The one-dimensional exponential model of H₅³⁺

Two electrons on a continuous line repel by w(r) = exp(−r/2), in atomic units. Fixed nuclei of charges 1, 1, 1, 1 and 1 at x = −5, −1, 1, 3 and 5 attract each with v(x) = −exp(−|x + 5|/2) − exp(−|x + 1|/2) − exp(−|x − 1|/2) − exp(−|x − 3|/2) − exp(−|x − 5|/2). E is the lowest singlet, and E′ the lowest triplet. Nuclear repulsion is not included.

Bounds, including those on v and orbital energies, are rounded outwards (lower ones down, upper ones up). Gaps come from the printed numbers.

Cutting the line at ±11 with Neumann conditions can only lower E, and v ≥ −0.078 outside. With one or two electrons out there, their repulsion dropped and the rest bounded as below, the energy is at least −1.648 − 0.078 = −1.726 or −2 × 0.078 = −0.156. So a lower bound for |x| < 11 holds on the whole line, up to −1.726.

At the nuclei, v(−5) = −1 − exp(−2) − exp(−3) − exp(−4) − exp(−5) = −1.210, v(−1) = −exp(−2) − 1 − exp(−1) − exp(−2) − exp(−3) = −1.688, v(1) = −exp(−3) − exp(−1) − 1 − exp(−1) − exp(−2) = −1.921, v(3) = −exp(−4) − exp(−2) − exp(−1) − 1 − exp(−1) = −1.889 and v(5) = −exp(−5) − exp(−3) − exp(−2) − exp(−1) − 1 = −1.560. Inside the cuts, orbitals 1 to 4 have energies of at least −1.648, −1.382, −1.099, −0.873. Dropping w gives E ≥ −2 × 1.648 = −3.296.

A preliminary trial state gives E ≤ −2.86. Bazley's inequality w ≥ P[P(w + c)⁻¹P]⁻¹P − c holds for any projection P and shift c > 0. If P keeps the orbital products with energy under the cutoff −2.86 + c, all others stay at or above −2.86, and a finite matrix gives the bound. For the orbitals (1,1) alone, ⟨w⟩ ≈ 0.531 would become 1/1.933 − 0.1 ≈ 0.417 at c = 0.1. The cutoff −2.76 keeps (1,1), (1,2) and (2,2), where 1/(w + 0.1) ≈ [[1.933, −0.006, −0.705], [−0.006, 1.882, 0.007], [−0.705, 0.007, 3.053]]. From unrounded entries and orbital energies, H becomes [[−2.829, 0.001, 0.131], [0.001, −2.597, −0.001], [0.131, −0.001, −2.506]], which gives −2.876. The best trial state's main configurations in the first eight orbitals have these uncertified weights.
orbitals | energy | in that matrix's lowest state | in the best trial state
(1,1) | −2 × 1.648 = −3.296 | 0.8889 | 0.7866
(2,2) | −2 × 1.382 = −2.764 | 0.1110 | 0.1119
(1,3) | −1.648 − 1.099 = −2.747 | left out | 0.1002
(1,4) | −1.648 − 0.873 = −2.521 | left out | 0.0003
(3,3) | −2 × 1.099 = −2.198 | left out | 0.0003
(2,4) | −1.382 − 0.873 = −2.255 | left out | 0.0002
all others | – | 0.0001 | 0.0005

Rayleigh–Ritz with walls at ±11 gives upper bounds, and gaps are relative to w's effect, 0.426.
c | cutoff | Neumann states | lower | upper | gap | time
0.1 | −2.76 | 3 | −2.876 | −2.808 | 16% | 20 ms
0.7 | −2.16 | 9 | −2.8703 | −2.8691 | 0.28% | 30 ms
1.5 | −1.36 | 27 | −2.86992 | −2.86948 | 0.10% | 30 ms
3 | 0.14 | 85 | −2.86977 | −2.86962 | 0.035% | 50 ms
10 | 7.14 | 367 | −2.869711 | −2.869695 | 0.0038% | 0.19 s
So −2.869711 ≤ E ≤ −2.869695. Removing one electron leaves H₅⁴⁺ in [−1.64701, −1.64700], costing 1.222685 to 1.222711.

The same method encloses the other state.
state | bound without w (inside the cuts) | main orbitals and weight | lower | upper | minus E
lowest triplet | −3.030 | (1,2), 94% | −2.8012645 | −2.8012623 | [0.0684305, 0.0684487]

Moving the five nuclei gives:
spacings | nuclear repulsion | that plus E | E′ − E
3, 1, 1, 1 | 3.2688 | [−0.84744, −0.84741] | [0.34272, 0.34276]
3.5, 1.5, 1.5, 1.5 | 2.2817 | [−1.11832, −1.11830] | [0.16069, 0.16072]
4, 2, 2, 2 | 1.6342719 | [−1.235440, −1.235423] | [0.0684305, 0.0684487]
4.5, 2.5, 2.5, 2.5 | 1.1939 | [−1.28614, −1.28613] | [0.02766, 0.02769]
5.5, 3.5, 3.5, 3.5 | 0.6643 | [−1.29566, −1.29565] | [0.00479, 0.00483]
The total falls at each step outwards.